Quantum Max Cut on a graph with 7 vertices and 9 edges

On 7 qubits, hᵢⱼ = (1 − SWAPᵢⱼ)/2 projects on a singlet. Bound the top eigenvalue λ of Σ hᵢⱼ over the 9 edges 1–2, 2–3, 2–5, 2–7, 3–4, 4–5, 4–6, 5–6, 6–7.

Bounds are rounded outwards (lower ones down, upper ones up). Percentages come from the printed bounds, and the share of λ that the matching achieves is rounded down.

Any state's score bounds λ from below. A maximum cut, {1,3,5,7} | {2,4,6}, misses 4–6, and scores 8/2 as a product state. Singlets on the matching 2–7, 3–4, 5–6 leave 1/4 on the other edges, and score 3 + 6/4 = 4.5.

From above, a star of d edges has Σh ≤ (d+1)/2, so the positive parts of 2⟨h⟩ − 1 form a fractional matching. Its dual, yᵢ + yⱼ ≥ 1 with y = 1 on {2,4,6} (0 elsewhere), gives λ ≤ (9 + 3)/2 = 6.

Squares of Hermitian operators are nonnegative, and expand by h² = h and {hᵢⱼ, hᵢₖ} = (hᵢⱼ + hᵢₖ − hⱼₖ)/2. Images are under (3 7)(4 6).
  (5 − 2(h₁₂ + h₂₃ + h₂₅ + h₂₇))² = 25 − 10(h₁₂ + h₂₃ + h₂₅ + h₂₇) − 2(h₁₃ + h₁₅ + h₁₇ + h₃₅ + h₃₇ + h₅₇), weight 3
  (7 − 5h₃₄ − 4h₄₅ − 2h₄₆)² = 49 − 30h₃₄ − 26h₄₅ − 15h₄₆ − 10h₃₅ − 5h₃₆ − 4h₅₆, weight 1, 2 images
The weighted sum is ≥ 0, with constant 3×25 + 2×49 = 173. Dropping non-edges, each coefficient of −h should reach 30:
  1–2: 3×10 = 30
  2–3, 2–7: 3×10 = 30
  2–5: 3×10 = 30
  3–4, 6–7: 30
  4–5, 5–6: 26 + 4 = 30
  4–6: 2×15 = 30
So λ ≤ 173/30 < 5.7667.

Diagonalization certifies 5.43701 ≤ λ ≤ 5.43702. Measured from the lower end, the stars are 10% off and these squares 6.1%. At level k of a hierarchy, a semidefinite program finds the best sum of squares of degree-k polynomials in Paulis or swaps:
  Pauli level 1 (13 moments): λ ≤ 7.5880, 40% off
  swap level 1 (70 moments): λ ≤ 5.4739, 0.68% off
  Pauli level 2 (70 moments): λ ≤ 5.4442, 0.13% off
  swap level 2 (127 moments, 0.9 s): λ ≤ 5.43702, <0.001% off

Uncertified ⟨h⟩ at swap level 1 (in brackets, the top eigenstate), for one edge of each symmetry class: 0.66 (0.63) on 1–2, 0.54 (0.54) on 2–3, 0.63 (0.65) on 2–5, 0.86 (0.86) on 3–4, 0.57 (0.58) on 4–5, 0.24 (0.19) on 4–6.

Total spin 7/2 scores 0. For each lower total spin S, the top eigenvalue, and its bound from swap level 1 with ⟨hS²⟩ = S(S+1)⟨h⟩ imposed:
  S = 5/2, irrep [6,1], dimension 7 − 1 = 6: x/2 ≈ 2.773, where x⁴ − 12x³ + 48x² − 74x + 35 = 0; bound 2.773
  S = 3/2, irrep [5,2], dimension 21 − 7 = 14: 4.613; bound 4.633
  S = 1/2, irrep [4,3], dimension 35 − 21 = 14: 5.437; bound 5.466
Only S = 1/2 has a bound reaching λ.

By the printed squares alone, the matching achieves 4.5/5.7667 ≥ 78.0% of λ.